The 0⁺ sectors of Ps₂, or an equal-mass biexciton

Two holes (1, 2) of charge +1 and mass 1 and two electrons (3, 4) of charge −1 and mass 1 move in continuous three-dimensional space, with H = Σ pᵢ²/2mᵢ + Σᵢ<ⱼ qᵢqⱼ/rᵢⱼ, ħ = 1 and zero total momentum. The orbital function has L = 0 and even parity. A sector is named by its signs under exchange of the holes and of the electrons, +1 for a spin singlet and −1 for a triplet. The exchange C of 1 with 3 and 2 with 4 maps (+1, −1) to (−1, +1), and splits each of the others in two. Where does each sector's continuum start, and can levels be proved to lie below it?

Bounds are rounded outwards (lower ones down, upper ones up). Binding energies and percentages come from the printed trial energies and the exact thresholds, and are rounded down.

A trial energy proves binding if it's below the lowest breakup that the sector's symmetry allows. An exciton has the reduced mass 1/2, levels at (−1/4)/n², and ⟨r⟩ = 3.00 in 1s. Two 1s excitons need a relative angular momentum ℓ = 0. Exchanging both the holes and the electrons swaps them, so the product of the signs must be (−1)^ℓ = +1. Excitons in different states can be combined with any signs. C multiplies by their internal parities. A verified local energy (Barta) puts both trions above −0.2638, which is higher than any threshold below.

The trial functions are sums of 1, 4, 12, 35, 100 and 300 correlated Gaussians, projected on each sector, optimized under a growing cap on their widths and evaluated in ball arithmetic. A last basis of 450 is optimized for four levels. Mean distances are uncertified.

Sector (+1, +1, C = +1): the signs' product is +1, and the threshold is 1s + 1s, at (−1/4)(1 + 1) = −1/2 ≈ −0.50000.
Upper bounds: −0.45747, −0.50629, −0.51496, −0.51594, −0.51600, −0.51600 (36 s).
Four Ritz values: −0.51600, −0.49998, −0.49992, −0.49981.
At least one level is bound, by at least 0.0160. The lowest trial energy is 3.20% below the threshold. Its lowest trial state has ⟨r⟩ = 6.03 (electron–electron and hole–hole) and 4.49 (hole–electron).

Sector (+1, +1, C = −1): the signs' product is +1, and the threshold is 1s + 2p, at (−1/4)(1 + 1/4) = −5/16 ≈ −0.31250.
Upper bounds: −0.26318, −0.30325, −0.31235, −0.31404, −0.31466, −0.31467 (36 s).
Four Ritz values: −0.31467, −0.31246, −0.31241, −0.31229.
A first search drifted to separate excitons, so here the bases of under 50 terms were optimized for 8% weaker repulsions. At least one level is bound, by at least 0.00217. The lowest trial energy is 0.694% below the threshold. Its lowest trial state has ⟨r⟩ = 13.2 (electron–electron and hole–hole) and 10.5 (hole–electron).

Sector (−1, +1): the signs' product is −1, and the threshold is 1s + 2s, at (−1/4)(1 + 1/4) = −5/16 ≈ −0.31250.
Upper bounds: −0.28062, −0.31984, −0.32844, −0.33008, −0.33027, −0.33028 (29 s).
Four Ritz values: −0.33028, −0.31247, −0.31240, −0.31237.
At least one level is bound, by at least 0.0177. The lowest trial energy is 5.68% below the threshold. Its lowest trial state has ⟨r⟩ = 12.2 (hole–hole), 8.22 (hole–electron) and 7.09 (electron–electron).

Sector (−1, −1, C = +1): the signs' product is +1, and the threshold is 1s + 1s, at (−1/4)(1 + 1) = −1/2 ≈ −0.50000.
Upper bounds: −0.44459, −0.49187, −0.49823, −0.49954, −0.49976, −0.49997 (31 s).
Four Ritz values: −0.49998, −0.49994, −0.49986, −0.49974.
The best, −0.49998, isn't below the threshold, which neither proves nor excludes binding.

Sector (−1, −1, C = −1): the signs' product is +1, and the threshold is 1s + 2p, at (−1/4)(1 + 1/4) = −5/16 ≈ −0.31250.
Upper bounds: −0.27086, −0.30894, −0.31197, −0.31205, −0.31240, −0.31248 (55 s).
Four Ritz values: −0.31248, −0.31247, −0.31244, −0.31238.
The best, −0.31248, isn't below the threshold, which neither proves nor excludes binding.

The trial energies for (+1, +1, C = −1) and (−1, +1) lie above two 1s excitons, at −1/2, and would prove nothing without the symmetry argument.